Spin conditions in density-matrix bounds: diaminocarbene (H₂NCNH₂), (6e, 6o)

The model geometry, chosen for the triplet, is C2, with these bond lengths in Å: each C–N 1.38; N1–H1, N2–H4 1.02; N1–H2, N2–H3 1.01. Angles: N2–C–N1 124°, H1–N1–C 117°, H2–N1–C 115°. Dihedrals: N2–C–N1–H1 −80°, H2–N1–C–N2 147°. H is the Coulomb Hamiltonian of 6 electrons in the 6 natural orbitals of a CASSCF/def2-SVP solution, averaged equally over ³B and ¹A, with 9 inner orbitals (5 a, 4 b) kept full. This finite model is defined by its integrals in double precision, and its lower bounds say nothing about the continuum.

Orbitals (C2 labels; main atomic weights):
1 (a): σ(C–N); N 2p 46%, C 2s 40%
2 (b): σ(C–N); N 2p 47%, C 2p 40%
3 (a): on C; C 2p 55%, C 2s 26%
4 (b): on C; C 2p 84%
5 (a): σ*(C–N); C 2s 31%, N 2p 26%, C 2p 23%
6 (b): σ*(C–N); C 2p 53%, N 2p 28%

The determinant Φ with occupations |221100⟩ and unpaired spins up lies at −148.8721 hartree. E is H's lowest triplet eigenvalue, in millihartree (mEh) from there, and −E will be called the correlation energy. How much does each way of imposing the spin tighten the lower bound, and can the bounds order the triplet and the singlet of this H?

Energy bounds are rounded outwards (lower ones down, upper ones up). The gaps and percentages that follow come from the printed numbers, and are rounded up where marked ≤.

⟨H⟩ is linear in the one- and two-electron density matrices (the moments), so its minimum under conditions that every state obeys is a lower bound, here certified in interval arithmetic. The minimizing moments are called the optimum. With annihilators a, occupations n = a†a and their total N, ⟨B†B⟩ ≥ 0 for any linear combination B of monomials aa (D), a†a† (Q) or a†a (G). For aaa (T1) or a†aa (T2), the three-electron terms cancel in ⟨B†B + BB†⟩ ≥ 0. T2′ is ⟨B†B + CC†⟩ ≥ 0, where C is of type a†aa and B adds single annihilators to it.

Full CI (99 ³B functions) gives a state Ψ with the leading weights |221100⟩ 0.984, |111111⟩ 0.0048, |201102⟩ 0.0023, |021120⟩ 0.0020, |201120⟩ 0.0015, |121110⟩ 0.0015 and occupations 1.987, 1.984, 1.000, 1.000, 0.016, 0.012. Ψ proves E ≤ −33.859 and is numerically exact, so a lower bound's gap to that is its own slack. The lowest singlet (¹A, led by |222000⟩ 0.923, |220200⟩ 0.061) is at most −21.526, the lowest quintet (⁵A, led by |211110⟩ 0.869, |121101⟩ 0.114) is at most 846.6 and the lowest septet (⁷B, led by |111111⟩ 1.00) is at most 1851.2.

With only ⟨X(N − 6)⟩ = 0, for X = 1 or a†a, every spin is admitted. ⟨X(S_z − 1)⟩ = 0 admits every S ≥ 1. ⟨S²⟩ = 2 on spin-averaged moments admits mixtures, such as 2/3 singlet and 1/3 quintet (2/3×0 + 1/3×6 = 2). Those trial states give 2/3×(−21.526) + 1/3×846.6 ≈ 267.8, which is above E, so this mixture does no harm. One can also fix ⟨S²⟩ together with any S_z of the triplet. In the top component, S_z = 1, which is Ψ's and has 4 ↑ and 2 ↓ electrons, ⟨S₋S₊⟩ = 2 − 1×2 = 0, so ⟨XS₊⟩ = 0 as well.

Lower bounds on E, with gaps over the correlation energy:
imposed | moments | DQG | DQG+T1 | DQG+T1+T2′ | seconds | ⟨S²⟩ at DQG
no spin | 201 | −43.37 (28%) | −36.39 (7.5%) | −33.971 (0.33%) | 0.06/0.1/0.5 | 1.80
S², averaged | 201 | −42.62 (26%) | −35.124 (3.7%) | −33.971 (0.33%) | 0.04/0.09/0.4 | 2.00
S_z = 1 alone | 498 | −35.207 (4.0%) | −33.918 (0.17%) | −33.862 (0.0089%) | 0.2/0.3/2.0 | 2.00
S², S_z = 0 | 498 | −41.53 (23%) | −34.723 (2.6%) | −33.927 (0.20%) | 0.1/0.3/1.8 | 2.00
S², S_z = 1, S₊ | 498 | −35.141 (3.8%) | −33.916 (0.17%) | −33.861 (≤ 0.0060%) | 0.2/0.3/2.1 | 2.00

The top component closes 85% of the averaged DQG gap.

Even in the top component, the DQG optimum violates T1, for example on orbitals 2 [σ(C–N)], 3 [on C] and 5, 6 [σ*(C–N)]. Take B₁ = a₆↓a₃↓a₂↑ and B₂ = a₆↓a₅↓a₂↑ (braces are anticommutators).
rounded mean of | Ψ | DQG
{B₁†, B₁} = n₂↑n₃↓n₆↓ + (1−n₂↑)(1−n₃↓)(1−n₆↓) = 1 − n₂↑ − n₃↓ − n₆↓ + n₂↑n₃↓ + n₂↑n₆↓ + n₃↓n₆↓ | 0.0032 | 0.0020
{B₂†, B₂} = n₂↑n₅↓n₆↓ + (1−n₂↑)(1−n₅↓)(1−n₆↓) | 0.0013 | 0.0010
{B₁†, B₂} = [n₂↑n₆↓ − (1−n₂↑)(1−n₆↓)]a†₃↓a₅↓ = −(1 − n₂↑ − n₆↓)a†₃↓a₅↓ | −0.0017 | −0.0023
In the last column the cross term's size exceeds the Cauchy–Schwarz limit √(0.0020×0.0010) = 0.0014. For B = B₁ + B₂, ⟨B†B + BB†⟩ = 0.0020 + 0.0010 − 2×0.0023 = −0.0016, against 0.0011 in Ψ. Alone, this 2×2 block gives E ≥ −35.101, closing 3.1% of the gap.

There too, the DQG optimum violates T2, for example on orbitals 1, 2 [σ(C–N)]. For B = a†₂↑a₂↓a₁↓, {B†, B} = n₁↓(1−n₂↑)n₂↓ + (1−n₁↓)n₂↑(1−n₂↓) = n₂↑ − n₁↓n₂↑ + n₁↓n₂↓ − n₂↑n₂↓ has the mean 0.00027 in Ψ, but −0.00019 in that optimum. Alone, this inequality gains next to nothing.

With averaged moments, the DQG optimum violates T1, for example on orbitals 2 [σ(C–N)], 4 [on C] and 6 [σ*(C–N)]. For B = a₆↑a₄↓a₂↑, {B†, B} = n₂↑n₄↓n₆↑ + (1−n₂↑)(1−n₄↓)(1−n₆↑) = 1 − n₂↑ − n₄↓ − n₆↑ + n₂↑n₄↓ + n₂↑n₆↑ + n₄↓n₆↑ has the mean 0.0027 in the averaged Ψ, but −0.0017 in that optimum.

The singlet is bounded with averaged moments and ⟨S²⟩ = 0. With the top component's bounds and the two trial energies, that encloses its height above the triplet.
conditions | singlet ≥ | at least | at most
DQG | −27.73 | −27.73 − (−33.859) = 6.129 | −21.526 − (−35.141) = 13.615
DQG+T1 | −22.938 | −22.938 − (−33.859) = 10.921 | −21.526 − (−33.916) = 12.390
DQG+T1+T2′ | −21.561 | −21.561 − (−33.859) = 12.298 | −21.526 − (−33.861) = 12.335
DQG proves that the triplet is the lower of the two in these orbitals, and the last rung pins the splitting to a width of 0.037, or 0.30% of the trial energies' difference.